Interstitial ordering on the fcc lattice, with a hard core, V₂, V₃, V₄ and V₅

The infinite fcc lattice consists of the integer points (x, y, z) with x + y + z even, with metric R² = x² + y² + z². Each site has an occupation n = 0 or 1, and H = Σ V nᵢnⱼ, counting each pair once, with couplings labelled by symmetry class. No two particles may form a pair of class 1. The particles model guest atoms in the octahedral holes of an fcc host, ignoring any lower symmetry of the host.

class | R² | example | pairs per site
1 | 2 | (0,0,0) to (1,1,0) | 6
2 | 4 | (0,0,0) to (2,0,0) | 3
3 | 6 | (0,0,0) to (2,1,1) | 12
4 | 8 | (0,0,0) to (2,2,0) | 6
5 | 10 | (0,0,0) to (3,1,0) | 12

Bound the least energy per site E₀ at each filling θ from 0 to close packing, for (V₂, V₃, V₄, V₅) = (6, 3, −2, −1), (12, 2, −1, 9) and (4, 4, 3, 4).

With spatial averages θ = ⟨n⟩ and P = ⟨nᵢnⱼ⟩, the energy per site is E = 3V₂P₂ + 12V₃P₃ + 6V₄P₄ + 12V₅P₅. An inequality that holds in every state of a small cluster can be averaged over all the cluster's symmetry images. That makes it a linear constraint on these moments in any configuration, periodic or not. Below, a, b, c, … are the values on a cluster's sites, in order, and brackets give the classes of their pairs. Coexisting domains of two structures attain the chord between their points (θ, E). Kanamori's method proves a chord to be E₀ by writing E minus the chord as a sum of nonnegative terms.

For (6, 3, −2, −1), E = 18P₂ + 36P₃ − 12P₄ − 12P₅. A search of periodic cells suggests these structures, with moments (θ, P₂, P₃, P₄, P₅):
I: the empty lattice; (0, 0, 0, 0, 0); E = 0
II: particles only at (0,0,0), with periods (2,2,0), (2,0,2), (0,2,2) (8-site cell); (1/8, 0, 0, 1/8, 0); E = −3/2
III: particles only at (0,0,0), with periods (2,0,0), (0,2,0), (0,0,2) (4-site cell); (1/4, 1/4, 0, 1/4, 0); E = 3/2

On the right triangle a (1,−1,0), b (0,0,0), c (3,1,0) [ab excluded; ac in class 4; bc in 5], the integer N = a+b−c has ⟨N⟩ = θ and ⟨N²⟩ = 3θ − 2P₄ − 2P₅, so N(N−1) ≥ 0 gives L₁ = θ − P₄ − P₅ ≥ 0.
Chord I–II is exact, as E + 12θ = 12L₁ + 18P₂ + 36P₃ ≥ 0.
On the 8-site cluster a (1,0,−1), b (1,−1,0), c (0,0,0), d (2,0,0), e (1,1,0), f (0,−1,1), g (1,0,1), k (0,1,1), add these lines, whose means follow the arrows:
  −(a + b + c + d + e + f + g + k) → −8θ
  ag + be + cd + fk → 4P₂
  af + ak + bk + df + dk + ef → 6P₃
Over 21 allowed states the least sum is −1, so L₂ = 1 − 8θ + 4P₂ + 6P₃ ≥ 0.
Chord II–III is exact, as E − (24θ − 9/2) = 12L₁ + (9/2)L₂ + 9P₃ ≥ 0.
On the regular tetrahedron a (0,0,0), b (1,1,0), c (1,0,1), d (0,1,1) [all pairs excluded], only one particle fits, so L₃ = 1 − 4θ ≥ 0.
Also 1/4 − θ = (1/4)L₃, so III is close-packed.

So at chemical potential μ the ground state has θ = 1/8 for −12 < μ < 24. A linear program at fixed θ also bounds E₀, starting from the range that the one-site moment leaves each term alone (Fréchet's inequalities). The table gives its bound at the θ of II and III as larger clusters are admitted, and the worst gap there, relative to |E| = 3/2 of II.

θ | 1/8 | 1/4 | gap
each term alone (Fréchet) | −3 | −6 | 500%
plus L on ≤ 3 sites | −3/2 | −3 | 300%
plus L on ≤ 4 sites | −3/2 | −3 | 300%
plus L on ≤ 8 sites | −3/2 | 3/2 | 0

For (12, 2, −1, 9), E = 36P₂ + 24P₃ − 6P₄ + 108P₅. The candidates are:
I: θ = 0, E = 0
II: θ = 1/8, E = −3/4
IV: particles only where 2x + z ≡ 0 mod 4 (4-site cell); (1/4, 1/6, 1/12, 1/12, 0); E = 15/2

Chord I–II is exact, as E + 6θ = 6L₁ + 36P₂ + 24P₃ + 114P₅ ≥ 0.
On the tetrahedron a (0,0,0), b (2,2,0), c (1,0,1), d (0,1,1) [ac, ad, cd excluded; bc, bd in 3; ab in 4], N = a−b+c+d has ⟨N⟩ = 2θ and ⟨N²⟩ = 4θ − 4P₃ − 2P₄, so N(N−1) ≥ 0 gives L₄ = θ − 2P₃ − P₄ ≥ 0.
On a (0,0,0), b (2,0,0), c (−1,1,0), d (1,1,0), e (−1,0,1), f (1,0,1), g (0,1,1), k (2,1,1), add:
  −(a + b + c + d + e + f + g + k) → −8θ
  ab + cd + ef + gk → 4P₂
  ak + bg + cf + de → 4P₃
  bc + be + ck + ek → 4P₅
Over 21 allowed states the least sum is −1, so L₅ = 1 − 8θ + 4P₂ + 4P₃ + 4P₅ ≥ 0.
Chord II–IV is exact, as E − (66θ − 9) = 6L₄ + 9L₅ + 72P₅ ≥ 0.
So θ = 1/8 for −6 < μ < 66. At θ = 1/4 the linear program's bound, with Fréchet's inequalities always kept, drops from 15/2 to 9/2 without L₄ and 21/4 without L₅. No other single L matters there.

For (4, 4, 3, 4), E = 12P₂ + 48P₃ + 18P₄ + 48P₅. The candidates are:
I: θ = 0, E = 0
V: particles only at (0,0,0), with periods (2,2,2), (2,−2,2), (−2,2,2) (16-site cell); (1/16, 0, 0, 0, 0); E = 0
VI: particles only where 3y + 2z ≡ 0 mod 12 (12-site cell); (1/12, 1/36, 0, 0, 0); E = 1/3
VII: particles only at (0,0,0), with periods (0,2,0), (2,0,2), (2,0,−2) (8-site cell); (1/8, 1/24, 0, 1/24, 0); E = 5/4
VIII: particles only where 3y + 2z ≡ 0, 4 mod 12 (12-site cell); (1/6, 1/12, 1/36, 1/36, 0); E = 17/6
IX: particles only at (0,0,0), (2,0,0), (0,0,2), with periods (2,2,2), (2,−2,2), (−2,2,2) (16-site cell); (3/16, 1/8, 0, 1/8, 0); E = 15/4
IV: θ = 1/4, E = 15/2

Chord I–V is exact, as E = 12P₂ + 48P₃ + 18P₄ + 48P₅ ≥ 0.
On a (1,0,−1), b (0,1,−1), c (1,−1,0), d (0,0,0), e (2,0,0), f (−1,1,0), g (1,1,0), k (0,2,0), l (0,−1,1), m (−1,0,1), o (1,0,1), p (0,1,1), r (2,1,1), s (1,2,1), t (0,0,2), u (1,1,2), add:
  −(a + b + c + d + e + f + g + k + l + m + o + p + r + s + t + u) → −16θ
  ao + bp + cg + de + dk + dt + fg + gu + lp + mo + os + pr → 12P₂
  af + ak + al + ap + ar + bc + be + bm + bo + bs + cm + cp + cr + ct + dr + ds + du + el + ep + es + eu + fl + fo + fs + ft + gl + gm + gt + km + ko + kr + ku + lu + mu + rt + st → 36P₃
  am + as + bl + br + cf + cu + ek + et + fu + kt + lr + ms → 12P₄
  at + au + bt + bu + ck + cs + ef + em + fr + kl + ls + mr → 12P₅
Over 243 allowed states the least sum is −1, so L₆ = 1 − 16θ + 12P₂ + 36P₃ + 12P₄ + 12P₅ ≥ 0.
Chord V–VI is exact, as E − (16θ − 1) = L₆ + 12P₃ + 6P₄ + 36P₅ ≥ 0.
On a (1,0,−1), b (0,1,−1), c (1,−1,0), d (2,0,0), e (−1,1,0), f (0,2,0), g (0,−1,1), k (−1,0,1), l (2,1,1), m (1,2,1), o (0,0,2), p (1,1,2), add:
  −(a + b + c + d + e + f + g + k + l + m + o + p) → −12θ
  ae + af + ag + al + bc + bd + bk + bm + ck + cl + co + dg + dm + dp + eg + em + eo + fk + fl + fp + gp + kp + lo + mo → 24P₃
  ak + am + bg + bl + ce + cp + df + do + ep + fo + gl + km → 12P₄
  ao + ap + bo + bp + cf + cm + de + dk + el + fg + gm + kl → 12P₅
Over 163 allowed states the least sum is −1, so L₇ = 1 − 12θ + 24P₃ + 12P₄ + 12P₅ ≥ 0.
Chord VI–VII is exact, as E − (22θ − 3/2) = L₆ + (1/2)L₇ + 30P₅ ≥ 0.
On the sites of L₆, add:
  −2(a + b + c + d + e + f + g + k + l + m + o + p + r + s + t + u) → −32θ
  ao + bp + cg + de + dk + dt + fg + gu + lp + mo + os + pr → 12P₂
  af + ak + al + ap + ar + bc + be + bm + bo + bs + cm + cp + cr + ct + dr + ds + du + el + ep + es + eu + fl + fo + fs + ft + gl + gm + gt + km + ko + kr + ku + lu + mu + rt + st → 36P₃
  am + as + bl + br + cf + cu + ek + et + fu + kt + lr + ms → 12P₄
  at + au + bt + bu + ck + cs + ef + em + fr + kl + ls + mr → 12P₅
Over 243 allowed states the least sum is −3, so L₈ = 3 − 32θ + 12P₂ + 36P₃ + 12P₄ + 12P₅ ≥ 0.
Chord VII–VIII is exact, as E − (38θ − 7/2) = (1/2)L₇ + L₈ + 30P₅ ≥ 0.
On the sites of L₇, add:
  −2(a + b + c + d + e + f + g + k + l + m + o + p) → −24θ
  ae + af + ag + al + bc + bd + bk + bm + ck + cl + co + dg + dm + dp + eg + em + eo + fk + fl + fp + gp + kp + lo + mo → 24P₃
  ak + am + bg + bl + ce + cp + df + do + ep + fo + gl + km → 12P₄
  ao + ap + bo + bp + cf + cm + de + dk + el + fg + gm + kl → 12P₅
Over 163 allowed states the least sum is −3, so L₉ = 1 − 8θ + 8P₃ + 4P₄ + 4P₅ ≥ 0.
Chord VIII–IX is exact, as E − (44θ − 9/2) = L₈ + (3/2)L₉ + 30P₅ ≥ 0.
Chord IX–IV is exact, as E − (60θ − 15/2) = 3L₅ + (9/2)L₉ + 18P₅ ≥ 0.
So θ = 1/16 for 0 < μ < 16, θ = 1/12 for 16 < μ < 22, θ = 1/8 for 22 < μ < 38, θ = 1/6 for 38 < μ < 44 and θ = 3/16 for 44 < μ < 60. At θ = 1/4 the linear program's bound drops from 15/2 to 27/4 without L₅ and 6 without L₉. No other single L matters there.

The searches whose results were kept took 0.6 s, with candidate clusters and inequalities already listed.